A hexagon in the magnetic field B = 0.6

The vertices are (0, 0), (7, 1), (7, 4), (6, 7), (3, 7) and (0, 5). Bound the lowest eigenvalue λ₁ of the continuum (−i∇ − A)², with curl A = B and hard walls.

Bounds, including that on |A|, are rounded outwards (lower ones down, upper ones up). Percentages come from the printed bounds.

The flux is 0.6×41/2π = 3.92 quanta. Take A = B(0.1x − 0.6y + 1.8, 0.4x − 0.1y − 1.4).

corner | A/B | squared
(0, 0) | (1.8, −1.4) | 5.2
(7, 1) | (1.9, 1.3) | 5.3
(7, 4) | (0.1, 1) | 1.01
(6, 7) | (−1.8, 0.3) | 3.33
(3, 7) | (−2.1, −0.9) | 5.22
(0, 5) | (−1.2, −1.9) | 5.05

So |A| ≤ 2.31B, and by the triangle inequality no √λₙ moves faster than 2.31 per unit of B. If the bound so carried for level n exceeds Ritz value n − 1, Lehmann–Goerisch restores tight lower bounds below n. Each step thus spends at least one level. At B = 0, where Lehmann–Goerisch starts the chain from Liu's bound on a higher level, 0.47401 ≤ λ₁ ≤ 0.47403. Each row carries one bound to the next field, checks it against the Ritz value below it, and encloses λ₁ there.

at the old B | new B | carried bound | Ritz | λ₁
λ₃₁ ≥ 11.43 | 0.005 | (√11.43 − 0.01155)² ≥ 11.35 | λ₃₀ ≤ 10.73 | 0.4740 to 0.4741
λ₂₉ ≥ 10.54 | 0.01 | (√10.54 − 0.01155)² ≥ 10.46 | λ₂₈ ≤ 10.35 | 0.4740 to 0.4741
λ₂₆ ≥ 9.635 | 0.015 | (√9.635 − 0.01155)² ≥ 9.563 | λ₂₅ ≤ 9.270 | 0.4741 to 0.4742
λ₂₄ ≥ 8.991 | 0.02 | (√8.991 − 0.01155)² ≥ 8.921 | λ₂₃ ≤ 8.643 | 0.4742 to 0.4743
λ₂₃ ≥ 8.560 | 0.05 | (√8.560 − 0.0693)² ≥ 8.159 | λ₂₂ ≤ 8.009 | 0.4756 to 0.4757
λ₂₁ ≥ 7.843 | 0.055 | (√7.843 − 0.01155)² ≥ 7.778 | λ₂₀ ≤ 7.643 | 0.4760 to 0.4761
λ₂₀ ≥ 7.553 | 0.06 | (√7.553 − 0.01155)² ≥ 7.489 | λ₁₉ ≤ 7.347 | 0.4764 to 0.4765
λ₁₉ ≥ 7.281 | 0.09 | (√7.281 − 0.0693)² ≥ 6.911 | λ₁₈ ≤ 6.790 | 0.4793 to 0.4795
λ₁₇ ≥ 6.596 | 0.115 | (√6.596 − 0.05775)² ≥ 6.302 | λ₁₆ ≤ 6.206 | 0.4827 to 0.4828
λ₁₆ ≥ 6.172 | 0.15 | (√6.172 − 0.08085)² ≥ 5.776 | λ₁₅ ≤ 5.705 | 0.4889 to 0.4890
λ₁₅ ≥ 5.672 | 0.16 | (√5.672 − 0.0231)² ≥ 5.562 | λ₁₄ ≤ 5.489 | 0.4909 to 0.4910
λ₁₄ ≥ 5.466 | 0.175 | (√5.466 − 0.03465)² ≥ 5.305 | λ₁₃ ≤ 5.253 | 0.4942 to 0.4943
λ₁₃ ≥ 5.219 | 0.215 | (√5.219 − 0.0924)² ≥ 4.805 | λ₁₂ ≤ 4.743 | 0.5044 to 0.5045
λ₁₂ ≥ 4.729 | 0.24 | (√4.729 − 0.05775)² ≥ 4.481 | λ₁₁ ≤ 4.449 | 0.5118 to 0.5119
λ₁₁ ≥ 4.424 | 0.275 | (√4.424 − 0.08085)² ≥ 4.090 | λ₁₀ ≤ 4.036 | 0.5234 to 0.5236
λ₁₀ ≥ 4.028 | 0.305 | (√4.028 − 0.0693)² ≥ 3.754 | λ₉ ≤ 3.704 | 0.5346 to 0.5347
λ₉ ≥ 3.693 | 0.35 | (√3.693 − 0.10395)² ≥ 3.304 | λ₈ ≤ 3.276 | 0.5533 to 0.5534
λ₈ ≥ 3.262 | 0.37 | (√3.262 − 0.0462)² ≥ 3.097 | λ₇ ≤ 3.055 | 0.5624 to 0.5625
λ₇ ≥ 3.050 | 0.425 | (√3.050 − 0.12705)² ≥ 2.622 | λ₆ ≤ 2.575 | 0.5896 to 0.5897
λ₆ ≥ 2.571 | 0.48 | (√2.571 − 0.12705)² ≥ 2.179 | λ₅ ≤ 2.144 | 0.6199 to 0.6201
λ₅ ≥ 2.139 | 0.51 | (√2.139 − 0.0693)² ≥ 1.941 | λ₄ ≤ 1.913 | 0.6378 to 0.6379
λ₄ ≥ 1.910 | 0.6 | (√1.910 − 0.2079)² ≥ 1.378 | λ₃ ≤ 1.361 | 0.696231 to 0.696242

After 22 steps with 536 quintic functions (6.8 s), 0.696231 ≤ λ₁ ≤ 0.696242, a width of 0.0049% of the magnetic shift, which is about 0.696242 − 0.47401 = 0.222232. Also 0.9460 ≤ λ₂ ≤ 0.9461 and 1.358 ≤ λ₃ ≤ 1.361. The Landau bound λ₁ ≥ B reaches 86% of λ₁, and the diamagnetic bound, which is the field-free 0.47401, reaches 68%. Uncertified, the field-free state has the position covariance C ≈ [1.48, 0.14; 0.14, 1.27], so its shift B² det C/tr C ≈ 0.243 in the best linear gauge is 1.09 times the true one.